Two bosons and an impurity in a one-dimensional trap

Two identical bosons A of mass 2 and an atom B of mass 1 move on a continuous line, each in a harmonic trap with ħ = ω = 1. Pairs repel by gδ(x − x′), with g(AA) = 10 and g(AB) = 0.5. E is the lowest level of odd parity of the internal motion, without the centre of mass's ½.

Bounds are rounded outwards (lower ones down, upper ones up). Gaps come from the printed numbers.

In mass-scaled coordinates this is a plane oscillator, where a pair of reduced mass μ makes a δ line of strength γ = g√μ: 10√1 = 10.000 for AA and 0.5√(2/3) = 0.40825 for AB. Each ordering fills a wedge of angle φ, with cos²φ = 1 × (2/3)/2² = 1/6 (65.905°) for AAB and cos²φ = (2/3) × (2/3)/1² = 4/9 (48.190°) for ABA. Free levels are 2, 4, 4, 6, 6, 6, 8, 8, …, and hard cores on all three pairs give 1 + 180°/65.905° in AAB, so 2 ≤ E ≤ 3.732.

In the free state with (1, 0) quanta along and across AA, √π V = 10.000 + 2 × 0.40825 × 1/6 ≈ 10.136, so first order estimates 2 + 10.136/√π = 7.719, beyond even the hard-core value.

Weinstein weakens each line by letting it act on only n Hermite modes. With G their free resolvent, each negative eigenvalue of 1/γ + G(ε) is a level lifted above ε. Take ε = 3.01 and the mode x exp(−x²/2), which leaves 1.51 for the motion across. On one line G = Γ(−0.505)/2Γ(−0.005) = 0.00884. Between lines whose directions differ by θ, √π G = Σⱼ C(2j, j) 4⁻ʲ cos²ʲ⁻¹θ (cos²θ − 2j sin²θ)/(2j + 2 − ε):
AA and AB, θ = 65.905°: √(1/6) × [−1/1.01 − (3/4)/0.99 − (19/96)/2.99 − (145/3456)/4.99 − 0.00823/6.99 + …], so the whole series gives G = −0.42004
AB and the other AB, θ = 180° − 48.190°: −√(4/9) × [−1/1.01 − (1/3)/0.99 − (8/27)/2.99 − (130/729)/4.99 − (70/729)/6.99 + …], so G = 0.55840.
On AA and the normalized sum of the AB modes (whose coupling to AA gains √2), 1/γ + G = [[0.10000 + 0.00884, −0.59403], [−0.59403, 2.44949 + 0.00884 + 0.55840]], with eigenvalues −0.0078 and 3.13. Of one free level under 3.01, none can stay, so E ≥ 3.01. At 3.06, [[0.152, −0.592], [−0.592, 3.050]] lifts zero of one, too few.

Rayleigh–Ritz with polynomials in each wedge's polar coordinates gives upper bounds. Gaps are relative to the shift from 2, about 1.04.
n | trial functions | lower | upper | gap | time
1 | 4 | 3.01 | 3.45 | 42% | 40 ms
2 | 12 | 3.0355 | 3.0396 | 0.39% | 40 ms
4 | 40 | 3.03681 | 3.03698 | 0.016% | 50 ms
8 | 84 | 3.036953 | 3.036978 | 0.0024% | 70 ms
16 | 180 | 3.0369732 | 3.0369771 | 0.00038% | 0.13 s
32 | 288 | 3.03697637 | 3.03697703 | 6.3×10⁻⁵% | 0.30 s
So 3.03697637 ≤ E ≤ 3.03697703. Eight modes give 2.063 without AA (whose trial ⟨V⟩ is 0.115) and 2.892 without AB (whose trial ⟨V⟩ is 0.119).

The same methods enclose the other low levels of this symmetry.
level | free | bounds (lower at n = 8) | all cores hard
second | 4 | [4.995843, 4.995931] | 3 + 180°/65.905° ≈ 5.731 in AAB
third | 4 | [5.102398, 5.102402] | 1 + 360°/65.905° ≈ 6.462 in AAB
fourth | 6 | [6.923991, 6.924010] | 5 + 180°/65.905° ≈ 7.731 in AAB
fifth | 6 | [6.96846, 6.96867] | 3 + 360°/65.905° ≈ 8.462 in AAB
sixth | 6 | [7.070492, 7.070504] | 1 + 360°/48.190° ≈ 8.470 in ABA

Scaling all couplings:
g(AA), g(AB) | lower at n = 16 | upper
1, 0.05 | 2.4035215 | 2.4035217
5, 0.25 | 2.8691868 | 2.8691887
20, 1 | 3.2003413 | 3.2003483
100, 5 | 3.543689 | 3.543704